Enclosing the natural occupation numbers of ScO₂⁻

ScO₂⁻ lies in the yz plane, with z pointing from Sc along the bisector of its two equal bonds. It has Sc–O = 1.79 Å and ∠OScO = 127°. Ĥ is the Coulomb Hamiltonian of 16 electrons (22 more are frozen) in 11 orbitals: 7a₁² 4b₂² 8a₁² 5b₂² 1a₂² 9a₁² 3b₁² 6b₂² of Hartree–Fock (RHF) in def2-TZVP, and the lowest 3 of the 6 virtual combinations closest to the MINAO space. Its rounded integrals define a finite-basis problem, not the continuum one. Energies are in mEh, with totals counted from E(RHF) = −909.550 Eh. The Fock levels are 7a₁ −884 (85% on O), 4b₂ −853 (89% on O), 8a₁ −207 (87% on O), 5b₂ −182 (81% on O), 1a₂ −166 (80% on O), 9a₁ −149 (93% on O), 3b₁ −147 (95% on O), 6b₂ −134 (98% on O), 10a₁ 233 (97% on Sc), 4b₁ 402 (95% on Sc) and 11a₁ 405 (95% on Sc). Percentages are uncertified weights of orbitals on sets of like atoms and, below, of vectors in excitations i → a of the RHF determinant (only the largest are listed).

ψ is the lowest of 2361 ¹A₁ states (in C₂v), and n₁ ≥ … ≥ n₁₁ are the eigenvalues of its spin-summed one-electron density matrix. Given sharp floors L under its energy and β under the next level, bound them from the energies E and occupations of trial states φ: the normalized Møller–Plesset wavefunctions through a given order. Bounds are rounded outwards. Widths are taken from the printed bounds; other table entries, intermediate steps and diagnostics use unrounded values.

As an exception, sums of occupations come from their rounded bounds. The margin (±) from Weyl's inequality is rounded up.

The second ¹A₁ level (96% 9a₁ → 10a₁), rounded down, is β = 148. A verified Cholesky factorization of Ĥ − β plus a rank-one term proves that only ψ lies below it (this step needs the whole matrix, and is not timed below). A converged Temple bound gives L ≈ −3.475. By Eckart, the angle between φ and ψ has sin²θ ≤ (E − L)/(β − L). Half of any orbital's occupation is a probability, sin²α, and no measurement separates two states by more than their angle, so α moves by at most θ. By min–max this holds for each n_k.

Order 2 lies 0.12974 above L, so θ ≤ arcsin √(0.12974/151.475) ≈ 0.0293. Its n₉ = 0.00282 has α = 0.0376, so ψ's lies between 2 sin²(0.0376 − θ) and 2 sin²(0.0376 + θ), in [0.0001, 0.0090]. Its n₈ = 1.99819 has α = 1.5407, so ψ's lies between 2 sin²(1.5407 − θ) and 2 sin²(1.5407 + θ), in [1.9929, 2]. Weyl's inequality with the trace distance gives only n₉ = 0.0028 ± 0.0586, which does not even prove it positive. The last column divides by the uncertified true n₉ = 0.00371.
φ | dimension | ms to find φ | E − L | θ ≤ | true θ (uncertified) | n₈ of φ | of ψ | n₉ of φ | of ψ | width/n₉
RHF | 1 | <0.1 | 3.47 | 0.153 | 0.068 | 2 | [1.954, 2] | 0 | [0, 0.046] | 12
order 1 | 94 | 3 | 0.469 | 0.0557 | 0.034 | 1.9985 | [1.986, 2] | 0.0025 | [0, 0.017] | 4.6
order 2 | 1279 | 6 | 0.130 | 0.0293 | 0.017 | 1.9982 | [1.9929, 2] | 0.0028 | [0.0001, 0.0090] | 2.4
order 3 | 2361 | 9 | 0.0490 | 0.0180 | 0.0097 | 1.9978 | [1.9947, 1.9996] | 0.0034 | [0.0010, 0.0070] | 1.6
order 4 | 2361 | 11 | 0.0269 | 0.0134 | 0.0053 | 1.9977 | [1.9955, 1.9992] | 0.0035 | [0.0016, 0.0061] | 1.2
order 6 | 2361 | 15 | 0.0238 | 0.0126 | 0.0027 | 1.9976 | [1.9955, 1.9991] | 0.0036 | [0.0018, 0.0061] | 1.2
order 8 | 2361 | 19 | 0.0525 | 0.0187 | 0.0030 | 1.9975 | [1.9942, 1.9995] | 0.0037 | [0.0011, 0.0076] | 1.8

With order 6's θ ≤ 0.0126:
occupation | φ's natural orbital | in φ | α | in ψ
n₁ | 71% 6b₂ | 2.0000 | 1.5664 | [1.99942, 2]
n₂ | 81% 4b₂ | 1.9999 | 1.5640 | [1.99925, 2]
n₃ | 96% 7a₁ | 1.9999 | 1.5629 | [1.99916, 2]
n₄ | 98% 8a₁ | 1.9998 | 1.5620 | [1.99908, 2]
n₅ | 100% 1a₂ | 1.9990 | 1.5480 | [1.9974, 1.9998]
n₆ | 68% 5b₂ | 1.9987 | 1.5454 | [1.9971, 1.9997]
n₇ | 96% 9a₁ | 1.9976 | 1.5363 | [1.9955, 1.9991]
n₈ | 100% 3b₁ | 1.9976 | 1.5361 | [1.9955, 1.9991]
n₉ | 82% 11a₁ | 0.0036 | 0.0426 | [0.0018, 0.0061]
n₁₀ | 100% 4b₁ | 0.0030 | 0.0389 | [0.0013, 0.0053]
n₁₁ | 82% 10a₁ | 0.0009 | 0.0209 | [0.0001, 0.0023]

The weak occupations, from n₉ on, add up to [0.003, 0.014], while 16 less the others gives [0.002, 0.018]. Provably none lies between 0.02 and 1.98, a common rule for choosing active orbitals. Lowering L by 0.1 would widen n₉ to [0.0003, 0.0102], by 1 to [0, 0.031] and by 10 to [0, 0.169].

Varying Sc–O, with new orbitals, order 6 gives:
Sc–O | E − L | β − L | θ ≤ | n₈ of φ | of ψ | n₉ of φ | of ψ
1.60 Å | 0.0192 | 159 | 0.0110 | 1.9973 (9a₁) | [1.9954, 1.9987] | 0.0040 (11a₁) | [0.0022, 0.0063]
1.79 Å | 0.0238 | 151 | 0.0126 | 1.9976 (3b₁) | [1.9955, 1.9991] | 0.0036 (11a₁) | [0.0018, 0.0061]
2.00 Å | 0.250 | 127 | 0.0444 | 1.9973 (9a₁) | [1.986, 2] | 0.0044 (11a₁) | [0, 0.017]
2.10 Å | 1.36 | 114 | 0.110 | 1.9969 (9a₁) | [1.956, 2] | 0.0055 (11a₁) | [0, 0.052]